Grand potential of free fermions on a three-dimensional net with coordination 6 and 7 at T = 1/2

The infinite net has sites A, B and C in each cell (r₁,r₂,r₃). The bonds are A–B, A–B(−1,0,0), A–B(−1,0,−1), A–C, A–C(0,0,−1), A–C(−1,0,−1), B–C, B–C(0,−1,0), B–C(1,−1,0), B–C(0,−1,−1) and their translates, where a bare letter means cell 0. Spinless fermions hop with the one-particle matrix h, whose elements are −1 on every bond, with site energies −1 measured from the chemical potential. With Boltzmann's constant 1, bound W = −1/2 − T ln 2 − Ω, where Ω is the grand potential per site.

Bounds are rounded outwards (lower ones down, upper ones up), and the gaps between them come from the printed numbers.

Over h's eigenvalues ε, Ω = ⟨ε⟩/2 − T⟨ln 2cosh(ε/2T)⟩. So W is the mean of g(x) = (1/2) ln cosh(√x) over the spectrum of x = h². As a sum of T ln(1 + x/ν²) over Matsubara frequencies ν, g has derivatives of alternating sign. The largest absolute row sum of h is 8, so x ≤ 64.

Summing the squares in a row of hᵏ gives the diagonal of h²ᵏ.
At A, h²: 7×1² = 7; h⁴: 7² + 4×3² + 14×2² + 8×1² = 149; h⁶: 23² + 4×22² + 2×19² + 4×9² + 6×8² + 4×7² + 6×6² + 4×4² + 26×3² + 6×2² + 18×1² = 4647.
At B and C, h²: 8×1² = 8; h⁴: 8² + 4² + 2×3² + 15×2² + 13×1² = 171; h⁶: 26² + 3×22² + 3×20² + 19² + 2×10² + 4×9² + 6×8² + 4×7² + 9×6² + 4×4² + 22×3² + 6×2² + 19×1² = 5422.

For k = 0, 1, …, the moments mₖ = ⟨xᵏ⟩ begin 1, 23/3, 491/3, 15491/3, 197193, 25073363/3, 1132218215/3, 53339824631/3. The means of (64 − x)xᵏ begin 169/3, 327, 5311, 399845/3, 12787693/3, 157492339.

A Gauss, Radau or Lobatto rule replaces the spectrum by a few weighted nodes with the same moments up to order K, fixing none, one or both ends of x's range as nodes. The others are the roots of a polynomial that is orthogonal under the weight which vanishes at those ends. The rule integrates a Hermite interpolant of g, whose remainder has one sign, so rules with a node at 0 give lower bounds and the others upper bounds.
K = 1: Lobatto gives (169/192) g(0) + (23/192) g(64), so W ≥ 0.437.
   Gauss gives g(23/3), so W ≤ 1.040.
K = 2: Radau gives (944/1473) g(0) + (529/1473) g(491/23), so W ≥ 0.705.
   Radau gives 0.9680 g(981/169) + 0.03199 g(64) ≈ 0.835 + 0.117, so W ≤ 0.952.
K = 3: Lobatto gives 0.5656 g(0) + 0.4216 g(5311/327) + 0.01281 g(64) ≈ 0 + 0.703 + 0.047, so W ≥ 0.750.
   Gauss, from the roots of 236x² − 8795x + 28803, gives 0.8654 g(3.628) + 0.1346 g(33.64) ≈ 0.534 + 0.344, so W ≤ 0.878.
K = 4: Radau, from the roots of 28803x² − 1500059x + 12623552, gives 0.462405 g(0) + 0.473253 g(10.554) + 0.0643418 g(41.526) ≈ 0 + 0.605 + 0.185, so W ≥ 0.790.
   Radau, from the roots of 432579x² − 12985883x + 34596864, gives 0.81374 g(2.9551) + 0.18027 g(27.065) + 0.005985 g(64) ≈ 0.4303 + 0.4064 + 0.0219, so W ≤ 0.859.
K = 5: Lobatto, from the roots of x² − 44.614x + 317.01, gives 0.4229 g(0) + 0.4853 g(8.869) + 0.088819 g(35.745) + 0.002932 g(64) ≈ 0 + 0.5551 + 0.2347 + 0.0107, so W ≥ 0.800.
   Gauss, from the roots of 4377893x³ − 290140909x² + 4234492712x − 7584028840, gives 0.71701 g(2.0775) + 0.24518 g(18.083) + 0.03781 g(46.11) ≈ 0.2878 + 0.4364 + 0.1153, so W ≤ 0.840.

Gaps are relative to the last row's midpoint, W ≈ 0.822, and some odd K are skipped.
K | W ≥ | W ≤ | gap/W
6 | 0.810 | 0.834 | 2.9%
7 | 0.814 | 0.828 | 1.7%
8 | 0.8180 | 0.8261 | 0.99%
10 | 0.8204 | 0.8235 | 0.38%
12 | 0.8213 | 0.8226 | 0.16%
14 | 0.82170 | 0.82216 | 0.056%
These rules and 14 exact moments took 0.5 s. The high-temperature series begins 23/12 − 491/72 + 15491/270 − 1117427/1680 ≈ −612.7, with growing terms. Over a range of T, K = 8 gives:
T | W ≥ | W ≤
2 | 0.406237 | 0.406239
1 | 0.62679 | 0.62711
1/2 | 0.8180 | 0.8261
1/4 | 0.935 | 0.971
1/8 | 0.996 | 1.056

Now reverse the hopping's sign on the A–C(−1,0,−1) bonds.
At A, h²: 7×1² = 7; h⁴: 7² + 2×3² + 8×2² + 10×1² = 109; h⁶: 19² + 2×18² + 17² + 15² + 14² + 8² + 4×7² + 2×6² + 5² + 3×4² + 11×3² + 13×2² + 36×1² = 2311.
At B, h²: 8×1² = 8; h⁴: 8² + 3² + 13×2² + 14×1² = 139; h⁶: 22² + 3×18² + 17² + 2×16² + 14² + 3×8² + 2×7² + 4×6² + 3×5² + 8×4² + 11×3² + 12×2² + 33×1² = 3270.
At C, h²: 8×1² = 8; h⁴: 8² + 3² + 11×2² + 14×1² = 131; h⁶: 22² + 3×18² + 2×16² + 15² + 2×8² + 2×7² + 2×6² + 4×5² + 7×4² + 10×3² + 13×2² + 33×1² = 2878.
The moments become 1, 23/3, 379/3, 8459/3, 224603/3, 6656443/3, …, first differing at m₂. With the same K for both models, it takes K = 5 to prove that this lowers Ω, by W ≥ 0.853 against the old bound, W ≤ 0.840.